What does it cost to align the spins of Th⁵⁵⁺?

Th⁵⁵⁺ (bromine-like thorium) has 35 electrons and a fixed nucleus, with H = Σᵢ(−½∇ᵢ² − 90/rᵢ) + W (continuum, nonrelativistic, atomic units), where W sums 1/rᵢⱼ over 595 pairs. Bound the lowest energy E(S) at total spin S = 1/2, 7/2, 11/2, 17/2, 21/2, 25/2, 27/2, 33/2 and 35/2, and compare it with the ground state's, E₀.

Bounds, including those on the percentage cost of full polarization, are rounded outwards (lower ones down, upper ones up). Gaps and percentages come from the printed numbers.

The Hartree–Fock determinant [Ar] 3d¹⁰ 4s² 4p⁵ ²P° gives E₀ ≤ −22022. A multiplet of spin S or more has a component with 35/2 + S electrons up and 35/2 − S down, which fill levels separately. Without W, shell n holds n² of each at −4050/n²:

S | up, by shell | down, by shell | Σ 1/(2n²) | E(S) ≥
1/2 | 1 + 4 + 9 + 4 | 1 + 4 + 9 + 3 | 103/32 | −26072
7/2 | 1 + 4 + 9 + 7 | 1 + 4 + 9 | 103/32 | −26072
11/2 | 1 + 4 + 9 + 9 | 1 + 4 + 7 | 913/288 | −25679
17/2 | 1 + 4 + 9 + 12 | 1 + 4 + 4 | 223/72 | −25088
21/2 | 1 + 4 + 9 + 14 | 1 + 4 + 2 | 439/144 | −24694
25/2 | 1 + 4 + 9 + 16 | 1 + 4 | 3 | −24300
27/2 | 1 + 4 + 9 + 16 + 1 | 1 + 3 | 579/200 | −23450
33/2 | 1 + 4 + 9 + 16 + 4 | 1 | 129/50 | −20898
35/2 | 1 + 4 + 9 + 16 + 5 | 0 | 21/10 | −17010

This already excludes S ≥ 33/2 for the ground state. Smearing the 35 electrons to Gaussians of width s lowers their repulsion, and their difference from a screening charge (charges q shaped like exp(−r²/a²)) has a positive Coulomb energy. Dropping that square gives Onsager's inequality W ≥ Σᵢu(rᵢ) − D, with u(r) = maxₛ[Σq erf(r/√(a² + s²))/r − 1/(√(2π)s)] and D = ΣΣqq′/√(π(a² + a′²)). That leaves independent electrons, whose lowest levels we add up. In −½∇² − 90/r + u with no condition on the spin, (q, a) = (1.6, 0.016), (5.9, 0.045), (17.2, 0.12), (10.2, 0.27) gives D ≤ 3868.87 and, per electron, the lower bounds 1s² −3671.68, 2s² −732.83, 2p⁶ −714.48, 3s² −263.69, 3p⁶ −254.87, 3d¹⁰ −238.37, 4s² −130.72, 4p⁵ −126.66, so E₀ ≥ −18430.94 − 3868.87 ≥ −22300.

Refitting the screening for each S, and taking a determinant of that spin, brackets each excitation energy:

S | determinant | E(S) ≤ | E(S) ≥ | E(S) − E₀
1/2 | [Ar] 3d¹⁰ 4s² 4p⁵ | −22022 | −22300 | 0 to 278
7/2 | [Ar] 3d¹⁰ 4s 4p³ 4d³ | −21998 | −22274 | 0 to 302
11/2 | [Ar] 3d⁸ 4s 4p³ 4d⁵ | −21767 | −22034 | 0 to 533
17/2 | [Ar] 3d⁵ 4s 4p³ 4d⁵ 4f³ | −21386 | −21637 | 385 to 914
21/2 | [Ne] 3s² 3p⁴ 3d⁵ 4s 4p³ 4d⁵ 4f⁵ | −21097 | −21337 | 685 to 1203
25/2 | [Ne] 3s 3p³ 3d⁵ 4s 4p³ 4d⁵ 4f⁷ | −20800 | −21026 | 996 to 1500
27/2 | 1s² 2s² 2p⁵ 3s 3p³ 3d⁵ 4s 4p³ 4d⁵ 4f⁷ 5s | −20148 | −20361 | 1661 to 2152
33/2 | 1s² 2s 2p³ 3s 3p³ 3d⁵ 4s 4p³ 4d⁵ 4f⁷ 5s 5p³ | −18121 | −18287 | 3735 to 4179
35/2 | 1s 2s 2p³ 3s 3p³ 3d⁵ 4s 4p³ 4d⁵ 4f⁷ 5s 5p³ 5d | −14451 | −14583 | 7439 to 7849

Here are the certificates for four of these rows. For S = 11/2, (q, a) = (1.6, 0.016), (6.3, 0.046), (15, 0.12), (12, 0.27) and D ≤ 3734.77 (the unrounded sum of self-energies near 63.8, 344, 748, 213 and cross terms near 234, 224, 80.1, 830, 311, 687). For S = 17/2, (q, a) = (1.6, 0.016), (6.3, 0.046), (12, 0.12), (14.9, 0.26) and D ≤ 3512.69 (the unrounded sum of self-energies near 63.8, 344, 479, 341 and cross terms near 234, 179, 103, 664, 401, 705). For S = 27/2, (q, a) = (1.8, 0.017), (5.7, 0.049), (9.6, 0.12), (17.7, 0.27) and D ≤ 3166.98 (the unrounded sum of self-energies near 76.0, 265, 306, 463 and cross terms near 223, 161, 133, 476, 415, 649). For S = 35/2, (q, a) = (1.8, 0.026), (6, 0.075), (16.2, 0.19), (10.9, 0.39) and D ≤ 2477.57 (the unrounded sum of self-energies near 49.7, 191, 551, 122 and cross terms near 154, 172, 56.6, 537, 186, 459). Lower bounds on the filled levels:

subshell | S = 11/2 | S = 17/2 | S = 27/2 | S = 35/2
1s | 1↑ 1↓ −3678.06 | 1↑ 1↓ −3691.40 | 1↑ 1↓ −3717.64 | 1↑ −3801.04
2s | 1↑ 1↓ −738.57 | 1↑ 1↓ −749.20 | 1↑ 1↓ −766.58 | 1↑ −807.46
2p | 3↑ 3↓ −720.38 | 3↑ 3↓ −731.70 | 3↑ 2↓ −750.86 | 3↑ −798.09
3s | 1↑ 1↓ −266.95 | 1↑ 1↓ −271.97 | 1↑ −280.11 | 1↑ −296.99
3p | 3↑ 3↓ −258.37 | 3↑ 3↓ −263.84 | 3↑ −272.71 | 3↑ −291.44
3d | 5↑ 3↓ −242.50 | 5↑ −249.12 | 5↑ −259.45 | 5↑ −280.56
4s | 1↑ −131.86 | 1↑ −133.59 | 1↑ −136.55 | 1↑ −143.47
4p | 3↑ −127.86 | 3↑ −129.71 | 3↑ −132.89 | 3↑ −140.39
4d | 5↑ −120.73 | 5↑ −122.83 | 5↑ −126.38 | 5↑ −134.45
4f | empty | 3↑ −114.37 | 7↑ −118.21 | 7↑ −126.20
5s | empty | empty | 1↑ −80.59 | 1↑ −83.51
5p | empty | empty | empty | 3↑ −81.84
5d | empty | empty | empty | 1↑ −78.68

So E(11/2) ≥ −18298.75 − 3734.77 ≥ −22034, E(17/2) ≥ −18123.96 − 3512.69 ≥ −21637, E(27/2) ≥ −17193.41 − 3166.98 ≥ −20361 and E(35/2) ≥ −12104.88 − 2477.57 ≥ −14583. As −21637 > −22022, every ground state of Th⁵⁵⁺ has S ≤ 15/2. S = 11/2 is not excluded: its determinant is 255 above the best one, but its gap is 267. Between neighbouring rows the bounds prove E(11/2) < E(17/2), E(17/2) < E(21/2), E(21/2) < E(25/2), E(25/2) < E(27/2), E(27/2) < E(33/2) and E(33/2) < E(35/2).

Each gap, split by evaluating the steps in the determinant, against its exchange energy X (uncertified):

S | gap | smearing loss | dropped square | the rest | X | gap/X
1/2 | 278 | 124 | 153 | 1 | 297 | 0.94
7/2 | 276 | 122 | 153 | 1 | 299 | 0.92
11/2 | 267 | 118 | 147 | 2 | 293 | 0.91
17/2 | 251 | 110 | 139 | 2 | 288 | 0.87
21/2 | 240 | 104 | 134 | 2 | 287 | 0.84
25/2 | 226 | 98 | 127 | 1 | 289 | 0.78
27/2 | 213 | 91 | 120 | 2 | 279 | 0.76
33/2 | 166 | 69 | 96 | 1 | 259 | 0.64
35/2 | 132 | 49 | 81 | 2 | 236 | 0.56

From S = 1/2 to 35/2 the antiparallel pairs, which no Fermi hole keeps apart, go from 306 to 0, and the smearing loss from 42% to 21% of X. Full polarization costs between 33.7% and 35.2% of the total binding energy.